Exactly solvable pieces for the spin-1/2 Heisenberg model on an eight-coordinated tetragonal net, J = (1, 1/4, 1/4)

Spins 1/2 sit on an infinite eight-coordinated tetragonal net. Its 3D cell has four sites (A1 to A4), and A4(1,0,1) is A4 shifted by (1,0,1) cells. Each cell's 16 bonds form three symmetry classes:
class 1, J₁ = 1: A1–A4(1,0,1), A1–A4(0,−1,1), A2–A3, A2–A3(1,−1,0) (making chains)
class 2, J₂ = 1/4: A1–A2, A1–A2(1,0,0), A1–A2(0,−1,0), A1–A2(1,−1,0), A3–A4, A3–A4(−1,0,0), A3–A4(0,1,0), A3–A4(−1,1,0) (making sheets)
class 3, J₃ = 1/4: A1–A1(1,1,0), A2–A2(1,−1,0), A3–A3(1,−1,0), A4–A4(1,1,0) (making chains)
H = Σ J Sᵢ·Sⱼ counts each bond once, with ħ = 1. Bound the ground-state energy per site, e.

Decimal bounds are rounded outwards (lower ones down, upper ones up). Gaps and percentages come from the printed numbers.

Let cₖ be the mean of ⟨S·S⟩ over class k. The classes have 1, 2 and 1 bonds per site, so e = c₁ + (1/2)c₂ + (1/4)c₃. An operator inequality on a small piece, averaged over its symmetry copies, constrains c₁, c₂ and c₃ in any state. Minimizing e under such constraints gives a lower bound. A piece's sites are numbered as listed, and a sum of spins shares its letter with its quantum number.

Single bonds allow −3/4 ≤ c₁, c₂, c₃ ≤ 1/4, so e ≥ −21/16, with the optimum c = (−3/4, −3/4, −3/4).

Stars.
(a) On the three-arm star {A1, A1(1,1,0), A4(1,0,1), A4(0,−1,1)}, K = S₂+S₃+S₄ and T = S₁+K give S₁·K = (1/2)T(T+1) − (1/2)K(K+1) − 3/8, with minimum −5/4 at (K, T) = (3/2, 1) (next −3/4 at (1/2, 0), then 1/4 at (1/2, 1)). Its bonds 1–3, 1–4 (class 1) and 1–2 (class 3) give 2c₁ + c₃ ≥ −5/4, which the last optimum's −9/4 violates.
(b) On the four-arm star {A1, A2, A2(1,0,0), A4(1,0,1), A4(0,−1,1)}, K = S₂+S₃+S₄+S₅ and T = S₁+K give S₁·K = (1/2)T(T+1) − (1/2)K(K+1) − 3/8, with minimum −3/2 at (K, T) = (2, 3/2) (next −1 at (1, 1/2), then 0 at (0, 1/2)). Its bonds 1–4, 1–5 (class 1) and 1–2, 1–3 (class 2) give 2c₁ + 2c₂ ≥ −3/2, which the last optimum's −3 violates.
By (a) and (b), e = (1/4)(2c₁ + c₃) + (1/4)(2c₁ + 2c₂) ≥ −5/16 − 3/8 = −11/16, now at c = (−1/2, −1/4, −1/4).

Simplices.
(c) On the triangle {A1, A1(1,1,0), A4(1,0,1)}, T = S₁+S₂+S₃ gives S₁·S₂ + S₁·S₃ + S₂·S₃ = (1/2)T(T+1) − 9/8, with minimum −3/4 at T = 1/2 (next 3/4 at 3/2). Its bonds 1–3, 2–3 (class 1) and 1–2 (class 3) give 2c₁ + c₃ ≥ −3/4, which the last optimum's −5/4 violates.
By (b) and (c), e = (1/4)(2c₁ + 2c₂) + (1/4)(2c₁ + c₃) ≥ −3/8 − 3/16 = −9/16, now at c = (−1/2, −1/4, 1/4).

Complete multipartite pieces.
(d) On the square {A1, A1(1,1,0), A2(1,0,0), A4(1,0,1)} (opposite corners first), K = S₁+S₂, L = S₃+S₄ and T = K+L give K·L = (1/2)T(T+1) − (1/2)L(L+1) − (1/2)K(K+1), with minimum −2 at (K, L, T) = (1, 1, 0) (next −1 at (1, 1, 1)). Its bonds 1–4, 2–4 (class 1) and 1–3, 2–3 (class 2) give 2c₁ + 2c₂ ≥ −2, which the last optimum's −3/2 satisfies.
They gain nothing, as c = (−1/2, −1/4, 1/4) still satisfies all 3 inequalities kept for these pieces. The others are 4c₂ ≥ −2, from equal weights on the square {A1, A1(1,0,0), A2(1,0,0), A2(1,−1,0)} (opposite corners first); and 2c₁ + 2c₃ ≥ −2, from equal weights on the square {A1, A4(1,0,1), A1(1,1,0), A4(0,−1,1)} (opposite corners first).

Pieces with weighted inner bonds gain nothing, as c = (−1/2, −1/4, 1/4) still satisfies all 86 inequalities kept for these pieces, which aren't listed here.

Trial states give upper bounds.
Put A2 and A4 down and A1 and A3 up in every cell. Then 4 of 4, 8 of 8 and 0 of 4 bonds are antiparallel, so c = (−1/4, −1/4, 1/4) and e ≤ −5/16 = −0.3125.
On each antiparallel bond of class 1, with i up and j down, now apply exp(−2iθ SˣᵢSʸⱼ), and write s = sin θ, u = cos θ. These gates commute, and a partner of spin S shortens a site's mean spin by u^(2S). Summing 2S over a site's partners gives m = 2. With g = uᵐ⁻¹, a gated bond's ⟨S·S⟩ is multiplied by gᵢgⱼ + s(gᵢ + gⱼ), and any other's by u^(2S) for each partner that its ends don't share:
  c₁ = −(1/4)u² − (1/2)su
  c₂ = −(1/4)u⁴
  c₃ = (1/4)u²
At s = 0.44, c ≈ (−0.39916, −0.16257, 0.20160) and e ≤ −0.4300.
Or isolate the bonds {A1, A4(0,−1,1)} and {A2, A3}, repeated in every cell. Rotation-averaged ground states make all other bonds vanish. So e ≤ (−2 × 3/4)/4 = −3/8 = −0.375.

Each row keeps the pieces above it, except in the last column. Gaps run from the exact fractions above to the −0.4300 of the gated state, relative to its magnitude.
pieces added | inequalities kept for these pieces (the strongest for each left side) | e ≥ | gap | e ≥ from these and single bonds
single bonds | 6 | −1.3125 | 205% | −1.3125
stars | 18 | −0.6875 | 60% | −0.6875
simplices | 2 | −0.5625 | 31% | −0.6875
complete multipartite pieces | 3 | −0.5625 | 31% | −0.9375
pieces with weighted inner bonds | 86 | −0.5625 | 31% | −0.5625
The last column also rests on:
  2c₂ + c₃ ≥ −3/4, from equal weights on the triangle {A1, A2, A2(1,−1,0)}
  4c₁ + 2c₂ + c₃ ≥ −9/4, from weights 2 (1–2, 1–3, 1–4) and 1 (3–4) on the tailed triangle {A1, A2, A4(1,0,1), A4(0,−1,1)}
  for simplices, e = (1/2)(−c₃) + (1/2)(2c₁ + c₃) + (1/4)(2c₂ + c₃) ≥ −1/8 − 3/8 − 3/16 = −11/16
  for complete multipartite pieces, e = (1/4)c₁ + (1/4)(2c₁ + 2c₂) + (1/8)(2c₁ + 2c₃) ≥ −3/16 − 1/2 − 1/4 = −15/16
  for pieces with weighted inner bonds, e = (1/4)(4c₁ + 2c₂ + c₃) ≥ −9/16
Of the inequalities kept in all rows together, 101 aren't printed above, as no bound in the table needs them.

So −0.5625 ≤ e ≤ −0.4300. The gated state leaves slack 0.3765 in (b) and 0.1533 in (c). Multiplied by 1/4 and 1/4, that is 71% and 29% of the gap of 0.1325. With e ≤ −0.4300, single bonds and the lettered inequalities force −0.500 ≤ c₁ ≤ 0.133; c₂ ≤ 0.015.

Varying J₃ alone also uses:
  2c₃ ≥ −1, from equal weights on the two-arm star {A1, A1(1,1,0), A1(−1,−1,0)}
  4c₁ + 5c₃ ≥ −11/4, from weights 2 (1–2, 1–3, 1–4, 1–5) and 1 (4–5) on the 5-site piece {A1, A1(1,1,0), A1(−1,−1,0), A4(1,0,1), A4(0,−1,1)}
  4c₂ + 5c₃ ≥ −11/4, from weights 2 (1–2, 1–3, 1–4, 1–5) and 1 (4–5) on the 5-site piece {A1, A1(1,1,0), A1(−1,−1,0), A2, A2(1,−1,0)}
  6c₁ + 4c₃ ≥ −5/2, from weights 2 (1–2, 1–3, 1–4, 1–5) and 1 (2–3, 4–5) on the bow tie {A1, A1(1,1,0), A4(1,0,1), A1(−1,−1,0), A4(0,−1,1)}
  4c₁ + 4c₂ + 2c₃ ≥ −5/2, from weights 2 (1–2, 1–3, 1–4, 1–5) and 1 (2–3, 4–5) on the bow tie {A1, A2, A2(1,−1,0), A4(1,0,1), A4(0,−1,1)}
  4c₁ + 10c₂ + 6c₃ ≥ −4, from weights 2 (1–2, 1–3, 1–4, 1–5, 1–6, 1–7, 1–8, 1–9) and 1 (2–3, 4–5, 6–7, 8–9) on the four-triangle windmill {A1, A2, A2(1,−1,0), A2(1,0,0), A1(1,1,0), A2(0,−1,0), A1(−1,−1,0), A4(1,0,1), A4(0,−1,1)}
The bound is then a broken line:
J₃ | optimal c | e ≥
0 to 1/2 | (−1/2, −1/4, 1/4) | −5/8 + (1/4)J₃
1/2 to 7/10 | (−3/8, −1/4, 0) | −1/2
7/10 to 5/6 | (−1/4, −3/20, −1/4) | −13/40 − (1/4)J₃
5/6 to 13/10 | (−3/28, −11/140, −13/28) | −41/280 − (13/28)J₃
13/10 to 15/8 | (−7/92, −7/92, −45/92) | −21/184 − (45/92)J₃
15/8 to 2 | (−1/16, −1/16, −1/2) | −3/32 − (1/2)J₃